One hole at infinite repulsion on a bow tie

Four electrons, at most one to a site, move with the hopping T for each spin, whose one-particle matrix is also called T. For this Hamiltonian H, enclose the lowest eigenvalue E₀, and compare it with the fully polarized states, for
  (a) T = −(c₁†c₂ + 2c₁†c₃ + c₂†c₃ + c₃†c₄ + 2c₃†c₅ + c₄†c₅ + h.c.)
  (b) T = −(2c₁†c₂ + 3c₁†c₃ + 3c₂†c₃ + 3c₃†c₄ + 3c₃†c₅ + 2c₄†c₅ + h.c.)
  (c) T = −(c₁†c₂ + c₁†c₃ + c₂†c₃ + 2c₃†c₄ + c₃†c₅ + c₄†c₅ + h.c.)

Bounds are rounded outwards (lower ones down, upper ones up). Percentages come from the rounded numbers as printed.

(a) Split a state by the hole's site. Each hop maps one part unitarily onto another, so by Cauchy–Schwarz the energy is at least that of one particle whose amplitudes are the parts' norms, with every hopping negative (Nagaoka). For a positive vector, the least ratio of image to vector bounds that matrix from below. The negative hoppings map (17, 12, 25, 12, 17) to (−62, −42, −92, −42, −62), so E₀ ≥ −3.68.

Among polarized electrons the hole moves with −T. For the hole's amplitudes x in a polarized state, xᵀ(3 − T)x = (1/3)(3x₁ + x₂ + 2x₃)² + (1/24)(8x₂ + x₃)² + (1/3)(x₃ + 3x₄ + x₅)² + (1/24)(5x₃ + 8x₅)² + (1/4)x₃², so no polarized state lies below −3.

Pair the electrons instead, in singlets (i,j) = (c†ᵢ↑c†ⱼ↓ + c†ⱼ↑c†ᵢ↓)/√2, and add up one pairing for each site of the hole:
hole | singlets | amplitude a
1 | (2,5)(3,4) | 5
2 | (1,3)(4,5) | −2
3 | (1,4)(2,5) | 7
4 | (1,2)(3,5) | −2
5 | (1,4)(2,3) | 5
A hop moves one end of a singlet, and each loop of 2k sites by which two pairings differ gives their overlap a factor (−½)ᵏ⁻¹. The hops have the overlaps −1/2 on 1–2, 2–3, 3–4, 4–5; 1 on 1–3, 3–5. So ⟨H⟩ = −2Σ |Tᵢⱼ|·overlap·aᵢaⱼ/Σ aᵢ² = −2(5 + 70 + 7 + 7 + 70 + 5)/107 = −328/107 ≤ −3.0654, and no ground state is fully polarized.

Hence −3.68 ≤ E₀ ≤ −3.0654, a gap of 20% of the trial energy's depth below the spectrum's mean (at 0). Numerically (uncertified) E₀ ≈ −3.6334, so the upper bound has 92% of the slack.

(b) The negative hoppings map (13, 13, 22, 13, 13) to (−92, −92, −156, −92, −92), so E₀ ≥ −78/11 ≥ −7.0910.

For the hole's amplitudes x in a polarized state, xᵀ(11/2 − T)x = (1/22)(11x₁ + 4x₂ + 6x₃)² + (21/110)(5x₂ + 2x₃)² + (1/22)(6x₃ + 11x₄ + 4x₅)² + (21/110)(2x₃ + 5x₅)² + (7/10)x₃², so no polarized state lies below −11/2.

Pair the electrons instead:
hole | singlets | amplitude a
1 | (2,3)(4,5) | 3
2 | (1,3)(4,5) | 3
3 | (1,2)(4,5) | 5
4 | (1,2)(3,5) | 3
5 | (1,2)(3,4) | 3
The hops have the overlaps 1 on 1–2, 1–3, 2–3, 3–4, 3–5, 4–5. So ⟨H⟩ = −2(18 + 45 + 45 + 45 + 45 + 18)/61 = −432/61 ≤ −7.0819, and no ground state is fully polarized.

Hence −7.0910 ≤ E₀ ≤ −7.0819, a gap of 0.13% of the trial energy's depth below the spectrum's mean (at 0). Numerically E₀ ≈ −7.08276, so the lower bound has 91% of the slack.

(c) The negative hoppings map (8, 8, 17, 14, 10) to (−25, −25, −54, −44, −31), so E₀ ≥ −54/17 ≥ −3.1765.

For the hole's amplitudes x in a polarized state, xᵀ(5/2 − T)x = (1/10)(5x₁ + 2x₂ + 2x₃)² + (3/70)(7x₂ + 2x₃)² + (1/10)(4x₃ + 5x₄ + 2x₅)² + (1/210)(2x₃ + 21x₅)² + (13/42)x₃², so no polarized state lies below −5/2.

Pair the electrons instead:
hole | singlets | amplitude a
1 | (2,3)(4,5) | 2
2 | (1,3)(4,5) | 2
3 | (1,2)(4,5) | 5
4 | (1,2)(3,5) | 4
5 | (1,2)(3,4) | 3
The hops have the overlaps 1 on 1–2, 1–3, 2–3, 3–4, 3–5, 4–5. So ⟨H⟩ = −2(4 + 10 + 10 + 40 + 15 + 12)/58 = −91/29 ≤ −3.1379, and no ground state is fully polarized.

Hence −3.1765 ≤ E₀ ≤ −3.1379, a gap of 1.2% of the trial energy's depth below the spectrum's mean (at 0). Numerically E₀ ≈ −3.1474, so the lower bound has 75% of the slack.